Two-electron density-matrix bounds for quartet NaSi at 3.2 Å, (5e, 8o)

The bond is stretched from 2.70 to 3.2 Å. H is the Coulomb Hamiltonian of 5 electrons in the 8 natural orbitals of a ⁴A₂ CASSCF/cc-pVDZ solution, with 10 inner orbitals (6 a₁, 2 b₁, 2 b₂) kept full. This finite model is defined by its integrals in double precision, and its lower bounds say nothing about the continuum.

Orbitals (C2v labels; main atomic weights; outer means beyond the valence shells):
1 (a₁): Si 3sσ
2 (a₁): σ; Si 3p 73%, Na 3s 22%
3 (b₁), 4 (b₂): Si 3pπ
5 (a₁): partly outer σ
6 (b₁), 7 (b₂): outer Si dπ
8 (a₁): outer Si dδ

The determinant Φ with occupations |21110000⟩ and unpaired spins up lies at −450.7272 hartree. E is H's lowest quartet eigenvalue, in millihartree (mEh) from there, and −E will be called the correlation energy. How closely does each positivity condition bound E, and what does it forbid?

Energy bounds are rounded outwards (lower ones down, upper ones up). The gaps and percentages that follow come from the printed numbers, and are rounded down where marked ≥.

⟨H⟩ is linear in the one- and two-electron density matrices (the moments), so its minimum under conditions that every state obeys is a lower bound, here certified in interval arithmetic. The minimizing moments are called the optimum. With annihilators a, occupations n = a†a and their total N, ⟨B†B⟩ ≥ 0 for any linear combination B of monomials aa (D), a†a† (Q) or a†a (G). For aaa (T1) or a†aa (T2), the three-electron terms cancel in ⟨B†B + BB†⟩ ≥ 0. With S_z = S = 3/2, the sum rules are ⟨X(N↑ − 4)⟩ = ⟨X(N↓ − 1)⟩ = ⟨XS₊⟩ = 0 for X = 1 or a†a. They fix 6 ↑↑, 4 ↑↓ and 0 ↓↓ electron pairs, and 6, 28 and 21 hole pairs. The 876 distinct moments fill blocks of these sizes.
operators | A₁ | A₂ | B₁ | B₂
D, Q, ΔS_z = 0 | 24 | 8 | 16 | 16
D, Q, ΔS_z = ±1 | 8 | 4 | 8 | 8
G, ΔS_z = 0 | 48 | 16 | 32 | 32
G, ΔS_z = ±1 | 24 | 8 | 16 | 16
T1, ΔS_z = ±1/2 | 64 | 48 | 56 | 56
T1, ΔS_z = ±3/2 | 12 | 16 | 14 | 14
T2, ΔS_z = ±1/2 | 224 | 144 | 184 | 184
T2, ΔS_z = ±3/2 | 64 | 48 | 56 | 56

H couples Φ by V = 67 mEh to a function with occupations |11111000⟩ that lies Δ = 520 above it, so those two alone reach about Δ/2 − √(V² + Δ²/4) = −8.5. Full CI (144 ⁴A₂ functions) gives a state Ψ with the leading weights |21110000⟩ 0.951, |11111000⟩ 0.010, |11110001⟩ 0.0086, |12010100⟩ 0.0049, |12100010⟩ 0.0049, |10210100⟩ 0.0041 and occupations 1.953, 0.996, 0.995, 0.995, 0.019, 0.015, 0.015, 0.011. Ψ proves E ≤ −41.9949 and is numerically exact, so a lower bound's gap to that is its own slack. Among cheaper upper bounds, CISD (59 functions) gives −41.27, CISDT (116 functions) gives −41.943 and CISDTQ (142 functions) gives −41.9949, with excitations counted by orbital occupations.

In the ladder, Pauli caps each spin orbital at one electron. An eigenvalue is the least value of a condition's mean square over B with coefficients of norm 1, and the last column has those below −10⁻⁵ of the next two conditions, at each optimum.
conditions | E ≥ | gap | gap over −E | seconds | eigenvalues
D | −682 | 640.0051 | 1524% | 0.7 | Q −1.2, G −3.9
D+Pauli | −328 | 286.0051 | 681% | 0.6 | Q −0.67, G −1.4
DQ | −114.6 | 72.6051 | 173% | 0.8 | G −0.24, T1 −0.14
DG | −44.05 | 2.0551 | 4.9% | 1.2 | Q −0.00094, T1 −0.0039
DQG | −44.05 | 2.0551 | 4.9% | 1.3 | T1 −0.0039, T2 −0.0056
DQG+T1 | −42.620 | 0.6251 | 1.5% | 2.5 | T2 −0.00062
DQG+T2 | −42.0010 | 0.0061 | 0.015% | 13 | –
DQG+T1+T2 | −42.0010 | 0.0061 | 0.015% | 16 | –

D alone lets orbital 1 [Si 3sσ] hold 2.38 electrons, and Pauli closes 55% of the D gap.

The D+Pauli optimum violates Q, for example on orbitals 3, 4 [Si 3pπ]. For B = a†₃↑a†₄↑, B†B = (1−n₃↑)(1−n₄↑) = 1 − n₃↑ − n₄↑ + n₃↑n₄↑ has the mean 0.001 in Ψ, but −0.671 in that optimum. In all, Q closes 75% of the D+Pauli gap. Imposing this inequality alone gives E ≥ −325, or 1.4% of the gain from Q. All of Q on these 2 orbitals gives E ≥ −325, or 1.4% of that gain.

The DQ optimum violates G, for example on orbitals 5 [partly outer σ], 6 [outer Si dπ] and 8 [outer Si dδ]. Take B₁ = a†₆↑a₈↑ and B₂ = a†₆↑a₅↑.
rounded mean of | Ψ | DQ
B₁†B₁ = (1−n₆↑)n₈↑ = n₈↑ − n₆↑n₈↑ | 0.010 | 0.006
B₂†B₂ = n₅↑(1−n₆↑) = n₅↑ − n₅↑n₆↑ | 0.015 | 0.003
B₁†B₂ = (1 − n₆↑)a†₈↑a₅↑ | −0.001 | −0.031
In the last column the cross term's size exceeds the Cauchy–Schwarz limit √(0.006×0.003) = 0.004. For B = B₁ + B₂, ⟨B†B⟩ = 0.006 + 0.003 − 2×0.031 = −0.053, against 0.023 in Ψ. In all, G closes 97% of the DQ gap. Imposing this 2×2 block alone gives E ≥ −113.4, or 1.7% of the gain from G. All of G on these 3 orbitals gives E ≥ −112.7, or 2.7% of that gain.

Q adds next to nothing to DG.

The DQG optimum violates T1, for example on orbitals 1 [Si 3sσ], 2 [σ], 3 [Si 3pπ] and 6 [outer Si dπ]. Take B₁ = a₃↑a₂↑a₁↓ and B₂ = a₆↑a₃↓a₃↑ (braces are anticommutators).
rounded mean of | Ψ | DQG
{B₁†, B₁} = n₁↓n₂↑n₃↑ + (1−n₁↓)(1−n₂↑)(1−n₃↑) = 1 − n₁↓ − n₂↑ − n₃↑ + n₁↓n₂↑ + n₁↓n₃↑ + n₂↑n₃↑ | 0.9513 | 0.9493
{B₂†, B₂} = n₃↑n₃↓n₆↑ + (1−n₃↑)(1−n₃↓)(1−n₆↑) | 0.0044 | 0.0023
{B₁†, B₂} = [n₃↑ + (1−n₃↑)]a†₁↓a†₂↑a₆↑a₃↓ = a†₁↓a†₂↑a₆↑a₃↓ | −0.0625 | −0.0634
In the last column the cross term's size exceeds the Cauchy–Schwarz limit √(0.9493×0.0023) = 0.0467. For B = B₁ + 11B₂, ⟨B†B + BB†⟩ = 0.9493 + 121×0.0023 − 22×0.0634 = −0.1672, against 0.1087 in Ψ. In all, T1 closes 70% of the DQG gap. Imposing this 2×2 block alone gives E ≥ −43.949, or 7.1% of the gain from T1. All of T1 on these 4 orbitals gives E ≥ −43.931, or 8.3% of that gain.

The DQG optimum violates T2, for example on orbitals 3, 4 [Si 3pπ] and 8 [outer Si dδ]. For B = a†₃↓a₈↑a₄↑, {B†, B} = (1−n₃↓)n₄↑n₈↑ + n₃↓(1−n₄↑)(1−n₈↑) = n₃↓ − n₃↓n₄↑ − n₃↓n₈↑ + n₄↑n₈↑ has the mean 0.001 in Ψ, but −0.002 in that optimum. In all, T2 closes 99.7% of the DQG gap. Imposing this inequality alone gives E ≥ −43.979, or 3.5% of the gain from T2. All of T2 on these 3 orbitals gives E ≥ −43.931, or 5.8% of that gain.

The DQG+T1 optimum violates T2, for example on orbitals 1 [Si 3sσ], 2 [σ], 3 [Si 3pπ], 5 [partly outer σ], 6 [outer Si dπ] and 8 [outer Si dδ]. Take B₁ = a†₃↓a₃↑a₁↑, B₂ = a†₃↓a₃↑a₂↑, B₃ = a†₃↓a₆↑a₅↑ and B₄ = a†₃↓a₈↑a₆↑.
rounded mean of | Ψ | DQG+T1
{B₁†, B₁} = n₁↑n₃↑(1−n₃↓) + (1−n₁↑)(1−n₃↑)n₃↓ = n₃↓ + n₁↑n₃↑ − n₁↑n₃↓ − n₃↑n₃↓ | 0.975915 | 0.974849
{B₂†, B₂} = n₂↑n₃↑(1−n₃↓) + (1−n₂↑)(1−n₃↑)n₃↓ | 0.966999 | 0.965989
{B₃†, B₃} = (1−n₃↓)n₅↑n₆↑ + n₃↓(1−n₅↑)(1−n₆↑) | 0.006779 | 0.006964
{B₄†, B₄} = (1−n₃↓)n₆↑n₈↑ + n₃↓(1−n₆↑)(1−n₈↑) | 0.002459 | 0.002698
{B₁†, B₂} = [n₃↑(1−n₃↓) − (1−n₃↑)n₃↓]a†₁↑a₂↑ = (n₃↑ − n₃↓)a†₁↑a₂↑ | −0.004422 | −0.004407
{B₁†, B₃} = [(1−n₃↓) + n₃↓]a†₁↑a†₃↑a₆↑a₅↑ = a†₁↑a†₃↑a₆↑a₅↑ | 0.007679 | 0.008008
{B₁†, B₄} = [(1−n₃↓) + n₃↓]a†₁↑a†₃↑a₈↑a₆↑ = a†₁↑a†₃↑a₈↑a₆↑ | −0.003667 | −0.003993
{B₂†, B₃} = [(1−n₃↓) + n₃↓]a†₂↑a†₃↑a₆↑a₅↑ = a†₂↑a†₃↑a₆↑a₅↑ | 0.046783 | 0.048859
{B₂†, B₄} = [(1−n₃↓) + n₃↓]a†₂↑a†₃↑a₈↑a₆↑ = a†₂↑a†₃↑a₈↑a₆↑ | −0.021019 | −0.023047
{B₃†, B₄} = −[(1−n₃↓)n₆↑ − n₃↓(1−n₆↑)]a†₅↑a₈↑ = (n₃↓ − n₆↑)a†₅↑a₈↑ | 0.001864 | 0.001918
For B = B₁ + 4B₂ − 47B₃ + 67B₄, the last column gives ⟨B†B + BB†⟩ = 0.974849 + 16×0.965989 + 2209×0.006964 + 4489×0.002698 − 8×0.004407 − 94×0.008008 − 134×0.003993 − 376×0.048859 − 536×0.023047 − 6298×0.001918 = −0.201339, against 0.616517 in Ψ. In all, T2 closes 99.0% of the DQG+T1 gap. Imposing this 4×4 block alone gains next to nothing. All of T2 on these 6 orbitals gives E ≥ −42.533, or 14% of the gain from T2.

The optima's moments, here and above, are uncertified. In this selection, n with no arrow counts both spins, and S is an orbital's spin.
rounded mean of | Ψ | DQG+T1+T2 | DQG+T1 | DQG | DQ
n₁ | 1.953 | 1.953 | 1.951 | 1.947 | 1.878
n₂ | 0.996 | 0.996 | 0.996 | 0.996 | 0.993
n₃, n₄ | 0.995 | 0.995 | 0.995 | 0.996 | 0.951
n₅ | 0.019 | 0.019 | 0.021 | 0.021 | 0.066
n₆, n₇ | 0.015 | 0.015 | 0.016 | 0.016 | 0.062
n₈ | 0.011 | 0.011 | 0.012 | 0.012 | 0.038
a†₅↑a†₅↓a₁↓a₁↑ | −0.036 | −0.036 | −0.037 | −0.041 | −0.070
a†₆↑a†₆↓a₁↓a₁↑ | −0.028 | −0.028 | −0.029 | −0.033 | −0.053
a†₈↑a†₈↓a₁↓a₁↑ | −0.026 | −0.026 | −0.027 | −0.029 | −0.041
S₃·S₄ | 0.235 | 0.235 | 0.234 | 0.235 | 0.227
S₂·S₃ | 0.234 | 0.234 | 0.233 | 0.234 | 0.209

So −42.0010 ≤ E ≤ −41.9949. CISD provably holds at least 41.27/44.05 ≥ 93.6% of the correlation energy by DQG, and 41.27/42.0010 ≥ 98.2% by DQG+T1+T2.